Temple's inequality for the Bose–Hubbard model on an open chain of five sites

The bonds ⟨ij⟩ are 1–2, 2–3, 3–4, 4–5. N bosons have H = −Σ t(bᵢ†bⱼ + bⱼ†bᵢ) + Σ U nᵢ(nᵢ − 1)/2. Enclose the lowest eigenvalue E₀ for
  (a) N = 2; t = 2; U = 12 on site 3, 1 on sites 1, 5 and −1 elsewhere
  (b) N = 2; t = 1; U = 1

Bounds on energies and overlaps are rounded outwards (lower ones down, upper ones up). Percentages come from the rounded numbers as printed.

(a) Use the symmetric wavefunction ψ of the N positions, labelled by the sites' occupations. A hop from a site with n bosons then carries a factor n. No off-diagonal element is positive, so by Perron–Frobenius some ground state is nonnegative and has every symmetry. Up to the site permutation (1 5)(2 4), the amplitudes (with their weights) are ψ₁ on 20000 (2), ψ₂ on 11000 (4), ψ₃ on 10100 (4), ψ₄ on 10010 (4), ψ₅ on 10001 (2), ψ₆ on 02000 (2), ψ₇ on 01100 (4), ψ₈ on 01010 (2), ψ₉ on 00200 (1). The weight w counts the configurations that share an amplitude, times N!/Π nᵢ!. H is symmetric for the squared norm Σ wψ², and ⟨H⟩ = Σ wψ(Hψ)/Σ wψ². On the amplitudes, H acts as
  (Hψ)₁ = ψ₁ − 4ψ₂
  (Hψ)₂ = −2ψ₁ − 2ψ₃ − 2ψ₆
  (Hψ)₃ = −2ψ₂ − 2ψ₄ − 2ψ₇
  (Hψ)₄ = −2ψ₃ − 2ψ₅ − 2ψ₈
  (Hψ)₅ = −4ψ₄
  (Hψ)₆ = −4ψ₂ − ψ₆ − 4ψ₇
  (Hψ)₇ = −2ψ₃ − 2ψ₆ − 2ψ₈ − 2ψ₉
  (Hψ)₈ = −4ψ₄ − 4ψ₇
  (Hψ)₉ = −8ψ₇ + 12ψ₉

Delete row and column 7. What is left maps (4, 5, 4, 5, 4, 5, 4, 1) to (−16, −26, −20, −24, −20, −25, −20, 12), so none of its levels is below the smallest entry-by-entry ratio of the second vector to the first (Barta). By interlacing, the second level of these equations is at least β = −26/5. Then ⟨(H − E₀)(H − β)⟩ ≥ 0 gives E₀ ≥ ⟨H⟩ − σ²/(β − ⟨H⟩), for a state of variance σ² with ⟨H⟩ < β (Temple), while E₀ ≤ ⟨H⟩.

ψ = (1, 2, 2, 2, 1, 4, 3, 3, 1) has Hψ = (−7, −14, −14, −12, −8, −24, −20, −20, −12), and
  ⟨ψ|ψ⟩ = 2 + 16 + 16 + 16 + 2 + 32 + 36 + 18 + 1 = 139
  ⟨ψ|Hψ⟩ = −14 − 112 − 112 − 96 − 16 − 192 − 240 − 120 − 12 = −914
  ⟨Hψ|Hψ⟩ = 98 + 784 + 784 + 576 + 128 + 1152 + 1600 + 800 + 144 = 6066
So ⟨H⟩ = −914/139 ≤ −6.5755 and σ² = 6066/139 − (914/139)² ≈ 0.4026. In terms of the three sums, Temple's bound is (β⟨ψ|Hψ⟩ − ⟨Hψ|Hψ⟩)/(β⟨ψ|ψ⟩ − ⟨ψ|Hψ⟩), so E₀ ≥ [−(26/5)·(−914) − 6066]/[−(26/5)·139 + 914] = −3283/478 ≥ −6.8683.

ψ = (5, 9, 9, 8, 5, 16, 13, 13, 6) has Hψ = (−31, −60, −60, −54, −32, −104, −88, −84, −32), and
  ⟨ψ|ψ⟩ = 50 + 324 + 324 + 256 + 50 + 512 + 676 + 338 + 36 = 2566
  ⟨ψ|Hψ⟩ = −310 − 2160 − 2160 − 1728 − 320 − 3328 − 4576 − 2184 − 192 = −16958
  ⟨Hψ|Hψ⟩ = 1922 + 14400 + 14400 + 11664 + 2048 + 21632 + 30976 + 14112 + 1024 = 112178
So ⟨H⟩ = −16958/2566 = −8479/1283 ≤ −6.6087 and σ² = 112178/2566 − (16958/2566)² ≈ 0.0418. Then E₀ ≥ [−(26/5)·(−16958) − 112178]/[−(26/5)·2566 + 16958] ≥ −6.6384. This state's squared overlap with the ground state is at least (β − ⟨H⟩)/(β − E₀) (Eckart), and so by the lower bound at least 0.979.

Hence −6.6384 ≤ E₀ ≤ −6.6087, a gap of 0.53% of the trial energy's depth below the best unsymmetrized configuration (at −1). Numerically (uncertified) E₀ ≈ −6.6116, so the lower bound has 90% of the slack.

(b) Now
  (Hψ)₁ = ψ₁ − 2ψ₂
  (Hψ)₂ = −ψ₁ − ψ₃ − ψ₆
  (Hψ)₃ = −ψ₂ − ψ₄ − ψ₇
  (Hψ)₄ = −ψ₃ − ψ₅ − ψ₈
  (Hψ)₅ = −2ψ₄
  (Hψ)₆ = −2ψ₂ + ψ₆ − 2ψ₇
  (Hψ)₇ = −ψ₃ − ψ₆ − ψ₈ − ψ₉
  (Hψ)₈ = −2ψ₄ − 2ψ₇
  (Hψ)₉ = −4ψ₇ + ψ₉

Delete row and column 7. What is left maps (3, 4, 4, 5, 4, 3, 4, 1) to (−5, −10, −9, −12, −10, −5, −10, 1), so β = −5/2.

ψ = (1, 1, 2, 2, 1, 2, 3, 3, 3) has Hψ = (−1, −5, −6, −6, −4, −6, −10, −10, −9), and
  ⟨ψ|ψ⟩ = 2 + 4 + 16 + 16 + 2 + 8 + 36 + 18 + 9 = 111
  ⟨ψ|Hψ⟩ = −2 − 20 − 48 − 48 − 8 − 24 − 120 − 60 − 27 = −357
  ⟨Hψ|Hψ⟩ = 2 + 100 + 144 + 144 + 32 + 72 + 400 + 200 + 81 = 1175
So ⟨H⟩ = −357/111 = −119/37 ≤ −3.2162 and σ² = 1175/111 − (357/111)² ≈ 0.2415. Then E₀ ≥ [−(5/2)·(−357) − 1175]/[−(5/2)·111 + 357] = −565/159 ≥ −3.5535.

ψ = (3, 6, 8, 8, 5, 9, 13, 13, 12) has Hψ = (−9, −20, −27, −26, −16, −29, −42, −42, −40), and
  ⟨ψ|ψ⟩ = 18 + 144 + 256 + 256 + 50 + 162 + 676 + 338 + 144 = 2044
  ⟨ψ|Hψ⟩ = −54 − 480 − 864 − 832 − 160 − 522 − 2184 − 1092 − 480 = −6668
  ⟨Hψ|Hψ⟩ = 162 + 1600 + 2916 + 2704 + 512 + 1682 + 7056 + 3528 + 1600 = 21760
So ⟨H⟩ = −6668/2044 = −1667/511 ≤ −3.2622 and σ² = 21760/2044 − (6668/2044)² ≈ 0.0036. Then E₀ ≥ [−(5/2)·(−6668) − 21760]/[−(5/2)·2044 + 6668] = −2545/779 ≥ −3.2671. This state's squared overlap with the ground state is at least 0.993.

Hence −3.2671 ≤ E₀ ≤ −3.2622, a gap of 0.15% of the trial energy's depth below the best unsymmetrized configuration (at 0). Numerically E₀ ≈ −3.26322, so the lower bound has 79% of the slack.